84 electrons with spin and two valleys in a two-dimensional parabolic dot

N = 84 electrons with spin and two valleys have H = Σ½(pᵢ² + rᵢ²) + ΣV(rᵢⱼ) on ℝ², in oscillator units, with V = 0.5/r for each of 3486 pair distances r. E is the ground-state energy.

Bounds are rounded outwards (lower ones down, upper ones up). Gaps come from the printed numbers.

Filling shells gives 4 × 1 + 8 × 2 + 12 × 3 + 16 × 4 + 20 × 5 + 24 × 6 = 364 for V = 0, of which 363 is internal. Keeping fractions x of the internal kinetic energy and y of the trap leaves 363√(xy).

Tangent: convexity in r² gives 1/r ≥ 3/(2 × 3.95) − r²/(2 × 3.95³). Over 3486 pairs that uses 84 × 0.5/3.95³ = 0.68149 of the trap, so E ≥ 1 + 363√0.31851 + 2614.5/3.95, at least 867.76.

Pairs: give them 0.1 of the kinetic energy and 0.73 of the trap, as 0.2p²/84 + 0.73r²/168 + 0.5/r each. Its levels are certified to be at least 0.1998 if even and 0.2000 if odd, and the Young diagram [4²¹] allows the most even pairs, (3486 − 714)/2 = 1386. So E ≥ 1 + 363√(0.9 × 0.27) + 1386 × 0.1998 + 2100 × 0.2000 ≥ 876.86. Giving them everything, as Hall and Post do, yields 828.80.

Onsager: centre a countercharge 84 on the centre of mass, ρ = 0, with surface density ∝ √(5.05² − ρ²). In the plane its potential is at least 63π(1 − ρ²/51.005)/5.05, and its self-energy is 2116.8π/5.05. Spreading each electron on a sphere of radius 5.05/√252 costs at most √252/5.05. As field energy is positive, ΣV + 0.76840 × ½Σρᵢ² ≥ 0.5 × (1975.284 − 264.051) up to rounding, so E ≥ 1 + 363√0.23160 + 855.617, at least 1031.31.

From above, take the closed-shell determinant at internal frequency Ω. By relative quanta q, with 1/r in units of √(πΩ/2):
q | pairs | ⟨1/r⟩ | product
0 | 37485/128 | 1 | 292.852
1 | 41685/64 | 1/2 | 325.664
2 | 54243/128 | 1/2 | 211.887
3 | 10605/16 | 3/8 | 248.555
4 | 22365/64 | 3/8 | 131.045
5 | 15015/32 | 5/16 | 146.631
6 | 13671/64 | 5/16 | 66.753
7 | 3885/16 | 35/128 | 66.394
8 | 11529/128 | 35/128 | 24.629
9 | 4725/64 | 63/256 | 18.169
10 | 2079/128 | 63/256 | 3.997
The sum is 1536.576, so the energy is 1 + 181.5(Ω + 1/Ω) + 962.906√Ω, and Ω = 0.45 gives E ≤ 1131.95.

Relative to the shift 1131.95 − 364, the gaps are 34% for the tangent, 33% for pairs and 13% for Onsager, so 1031.31 ≤ E ≤ 1131.95.

For other N:
N | free | tangent point | tangent bound | radius | Onsager | Ω | upper
42 | 130 | 3.2 | 280.10 | 4.15 | 316.21 | 0.5 | 359.63
83 | 358 | 3.95 | 851.16 | 5.05 | 1010.75 | 0.45 | 1109.97
85 | 371 | 3.95 | 884.98 | 5.1 | 1052.48 | 0.45 | 1154.67
168 | 1032 | 4.85 | 2699.71 | 6.25 | 3339.92 | 0.41 | 3572.32